Be₂⁷⁺ at a bond length of 15, lowest δg state: a short moment bootstrap, with its complete proof

An electron moves around two fixed nuclei on the z axis: A, of charge 4, at z = −7.5, and B, of charge 4, at z = 7.5. Its distances are a from A and b from B. E is the lowest level with angular momentum 2 about the z axis. In atomic units, without the constant Coulomb energy between A and B,
  H = −∇²/2 + V, with V = −4/a − 4/b.
A large variational calculation gives E ≈ −1.153731 (computed), and the continuum for this symmetry starts at 0. The task is to bound E from both sides without a basis set, by a proof that can be checked by hand.

Use the prolate spheroidal coordinates λ = (a + b)/15 and μ = (a − b)/15, and let p = λ² − μ², so that λ ≥ 1, −1 ≤ μ ≤ 1 and V = −16λ/(15p). The lowest state is unique and has no nodes beyond those that its symmetry forces, so it is χ times a function of λ and μ that is even in μ, where χ = (x + iy)². As ∇²χ = 0, ∇²(χf) = χΔf, where Δf = ∇²f + 2∇χ·∇f/χ. Then
  |∇λ|² = 4(λ² − 1)/(225p), |∇μ|² = 4(1 − μ²)/(225p), ∇λ·∇μ = 0, Δλ = 8λ/(75p), Δμ = −8μ/(75p).

Let ψ be the lowest state, ⟨X⟩ the mean of X with weight |ψ|², and g = ∇ ln(ψ/χ). For any function f, ⟨f(H − E)⟩ = 0, which after integrating by parts reads
  ⟨f|g|²/2 + f(V − E) − Δf/4⟩ = 0.
For any vector field Y, integrating by parts gives
  ⟨Y·g + div Y/2⟩ = 0,
where div includes the weight |χ|², so that div(h∇v) = ∇h·∇v + hΔv. Here Y and ∇f must stay bounded near the charges, have no jumps, and grow at most like a power, so that no boundary term is left. The bootstrap keeps a few of these identities, forgets that they come from a wave function, and allows any probability distribution of the configuration and of g that satisfies them. The bound is the lowest energy of any allowed distribution. An identity that this distribution already satisfies can't improve it alone. One that it violates may not either, if other distributions tie with it. To prove a bound, add the identities with multipliers, so that f and Y become sums. Completing the square in g gives
  ⟨f(V − E) − Δf/4 + div Y/2 − |Y|²/(2f)⟩ ≤ 0, provided that f ≥ 0.
So if the function in these brackets is nowhere negative with E₀ in place of E, then (E − E₀)⟨f⟩ ≥ 0, and E ≥ E₀. “Proved” means that this was verified rigorously for all configurations by Bernstein subdivision. Proved bounds are rounded outwards, the window comes from the printed bounds, and its percentage is rounded up. Limits are for ε → 0⁺, and a vanishing probability can still add to a mean that is large there. The distributions are rounded, so they meet even the kept identities only to within about 3% of their terms.

Each round scans a list of 15 simple identities for single additions, taking each f with its matching Y. It also looks for groups, by adding all the identities up to some degree and, if they gain, dropping the least useful in turn. It sets aside additions that gain too little, are numerically doubtful, or would make more than 7 identities in all. Of the rest it keeps the one with the largest estimate of ln(old gap/new gap)/(n + 1), even if another has a better bound. Here n is the number of identities added, and the gap is to the computed E. Any other additions shown are picked afterwards, and only if their bounds are worse and don't nearly tie. The tests on the distributions also come afterwards, and play no part in the choice.

Start with (1) and (2):
  (1) f = 1: ⟨|g|²⟩/2 − 16⟨λ/p⟩/15 − E = 0.
  (2) Y = ∇λ: ⟨∇λ·g⟩ + 4⟨λ/p⟩/75 = 0.
With f = 1 and Y = 20∇λ, E ≥ −3.6 is proved.
The allowed distribution with the lowest energy is about this one (computed), which no wave function has:
  probability 1 at λ = 1.5, μ = 1 (on the axis, 3.8 from B), with g = −20∇λ
  probability 11ε at λ = 1 + ε, μ = 1 (at B), with g = −20∇λ

Round 1. Some of the candidate identities, tested on this distribution with E = −3.6:
  (3) f = λ²: ⟨λ²|g|²⟩/2 + 2⟨1/p⟩/225 − 14⟨λ²/p⟩/225 − 16⟨λ³/p⟩/15 − E⟨λ²⟩ = 0.
    Here the left side is 8.00 + 0.06 − 0.45 − 8.75 + 8.10 ≈ 6.96.
  (4) Y = λ²∇λ: ⟨λ²∇λ·g⟩ + 16⟨λ³/p⟩/225 − 4⟨λ/p⟩/225 = 0.
    Here the left side is −0.800 + 0.583 − 0.119 ≈ −0.336.
  (5) Y = μ²∇λ: ⟨μ²∇λ·g⟩ + 4⟨λμ²/p⟩/75 = 0.
    Here the left side is −0.356 + 0.357 ≈ 0.001.
  (6) f = λ: ⟨λ|g|²⟩/2 − 2⟨λ/p⟩/75 − 16⟨λ²/p⟩/15 − E⟨λ⟩ = 0.
    Here the left side is 5.33 − 0.18 − 7.79 + 5.40 ≈ 2.76.
  (7) Y = λ∇λ: ⟨λ∇λ·g⟩ + 14⟨λ²/p⟩/225 − 2⟨1/p⟩/225 = 0.
    Here the left side is −0.533 + 0.454 − 0.056 ≈ −0.135.
  (8) Y = μ∇μ: ⟨μ∇μ·g⟩ + 2⟨1/p⟩/225 − 14⟨μ²/p⟩/225 = 0.
    Here the left side is 0 + 0.056 − 0.392 ≈ −0.336.
Adding identities to those kept so far would give (computed):
  (3) and (4): no gain (meaning under about 1% of what is left to gain)
  (5): no gain
  (6) and (7): no gain
  (8): E ≥ −1.20
Keep (8). With f = 1 and Y = 10.5∇λ − 11μ∇μ, E ≥ −1.197 is proved.
The allowed distribution with the lowest energy is about this one (computed), which no wave function has:
  probability 1 at λ = 1.153, μ = 0.86 (2.2 from B), with g = −10.5∇λ + 9.46∇μ

Round 2. Some of the candidate identities, tested on this distribution with E = −1.197:
  (9) Y = μ³∇μ: ⟨μ³∇μ·g⟩ + 2⟨μ²/p⟩/75 − 2⟨μ⁴/p⟩/25 = 0.
    Here the left side is 0.0472 + 0.0334 − 0.0742 ≈ 0.0064.
  (6) as above.
    Here the left side is 1.04 − 0.05 − 2.40 + 1.38 ≈ −0.03.
  (7) as above.
    Here the left side is −0.120 + 0.140 − 0.015 ≈ 0.005.
  (10) Y = λμ∇μ: ⟨λμ∇μ·g⟩ + 2⟨λ/p⟩/225 − 14⟨λμ²/p⟩/225 = 0.
    Here the left side is 0.0736 + 0.0174 − 0.0900 ≈ 0.0010.
Adding identities to those kept so far would give (computed):
  (9): E ≥ −1.167
  (6) and (7): E ≥ −1.195
  (10): no gain
Keep (9). The optimum is near f = 1 and Y = 10.3∇λ + (5.42μ³ − 15.2μ)∇μ.
The search goes on, and adds identities in one more round. A short proof is then sought for each round in turn, from the last back, and this is the latest round that gives one. The best bound proved along the way, by Bernstein subdivision, is E ≥ −1.16, with f = 1 + 3.2μ² and Y = (10.1 + 33μ²)∇λ + (−25.28μ − 12.9μ³)∇μ.

For a short proof, settle for E₀ = −1.169. Try larger and larger scales for the multipliers, rounding them to whole numbers one at a time and optimizing the rest again. The shortest proof found has f = 10 and Y = 103∇λ + (54μ³ − 152μ)∇μ. Then
  Δf = 0
  div Y = −8(76 − 309λ − 613μ² + 243μ⁴)/(225p)
  |Y|² = 42436(λ² − 1)/(225p) + 4(1 − μ²)(54μ³ − 152μ)²/(225p)
  U = f(V − E₀) − Δf/4 + div Y/2 = (10521p − 16(76 + 291λ − 613μ² + 243μ⁴))/(900p)
No term of f is negative, so it remains to show that 2fU ≥ |Y|². Multiply by D = 450(λ² − μ²), which is positive:
  2DU = −1216 − 4656λ + 10521λ² − 713μ² − 3888μ⁴
  D|Y|² = −84872 + 84872λ² + 184832μ² − 316160μ⁴ + 154656μ⁶ − 23328μ⁸
  N = D(2fU − |Y|²) = 72712 − 46560λ + 20338λ² − 191962μ² + 277280μ⁴ − 154656μ⁶ + 23328μ⁸
Using the symmetry, put λ = 1 + v, with 0 ≤ μ ≤ 1 and v ≥ 0. Then
  N = 46490 − 5884v − 191962μ² + 20338v² + 277280μ⁴ − 154656μ⁶ + 23328μ⁸
    Its terms come closest to cancelling near v = 0.14, μ² = 1, so try simple squares, including some that are small there, and choose among them by linear programming:
    = 8120(1 − μ²)(2 − 3μ²)² + 100(1 − 6v)² + 1952(1 − μ²)²(2 − 3μ²)² + 340(1 − 7v)² + 5754(1 − μ²)⁴ + 8 + 76v + 14μ² + 78v² + 12μ⁴ + 6μ⁸
In the final forms, every term is a product of squares and of factors that are nonnegative in the allowed ranges, so N ≥ 0 everywhere, and E ≥ −1.169.

For an upper bound, try ψ = χP exp(−S), with S = αλ and P a polynomial. With the parameters optimized (computed), a constant polynomial gives −0.7831. Add up to three more terms, one at a time, for as long as each closes at least 5% of the gap to the computed E and leaves the working short.
For the first of them, seven candidates are tried. The best, and a few of those that do clearly worse, would give:
  λμ²: −0.9658
  λ: −0.7831
  λ²μ²: −0.9656
  μ⁴: −1.0769
  λ³: −0.7831
Keep μ⁴.
The other six are tried for the next term, and are listed in the same way:
  μ²: −1.0978
  λ²μ²: −1.0943
  λ³: −1.0769
  λ: −1.0769
Keep μ².
The other five are tried for the next term. The best, λ²μ², would give −1.0978, which gains too little, so it is not kept.

Take S = 10λ and P = 1 + 76μ⁴ − 16μ². By the variational principle E ≤ ⟨WP² + |∇P|²/2⟩/⟨P²⟩, where ⟨X⟩ is now the mean of X with weight |χ|² exp(−2S). Here
  W = V + ΔS/2 − |∇S|²/2 = 8(5 − 3λ − 5λ²)/(45p)
  P² = 1 − 32μ² + 408μ⁴ − 2432μ⁶ + 5776μ⁸
  |∇P|²/2 = 512(4μ² − 80μ⁴ + 437μ⁶ − 361μ⁸)/(225p)
The volume element times |χ|² is proportional to (1 − μ²)²(λ² − 1)²(λ² − μ²), with μ from 0 to 1 and λ from 1 to ∞. Every integrand is then a polynomial times exp(−kλ), and the integrals Aₙ of λⁿ exp(−kλ) obey Aₙ = A₀ + nAₙ₋₁/k.
With the exact means, ⟨P²⟩ ≈ 17.9685 and ⟨WP² + |∇P|²/2⟩ ≈ −19.6679, which proves E ≤ −1.0945.

Together, −1.169 ≤ E ≤ −1.0945, a window of 0.0745. The continuum for this symmetry starts at 0, so the state is bound, and the window is at most 6.9% of its binding energy.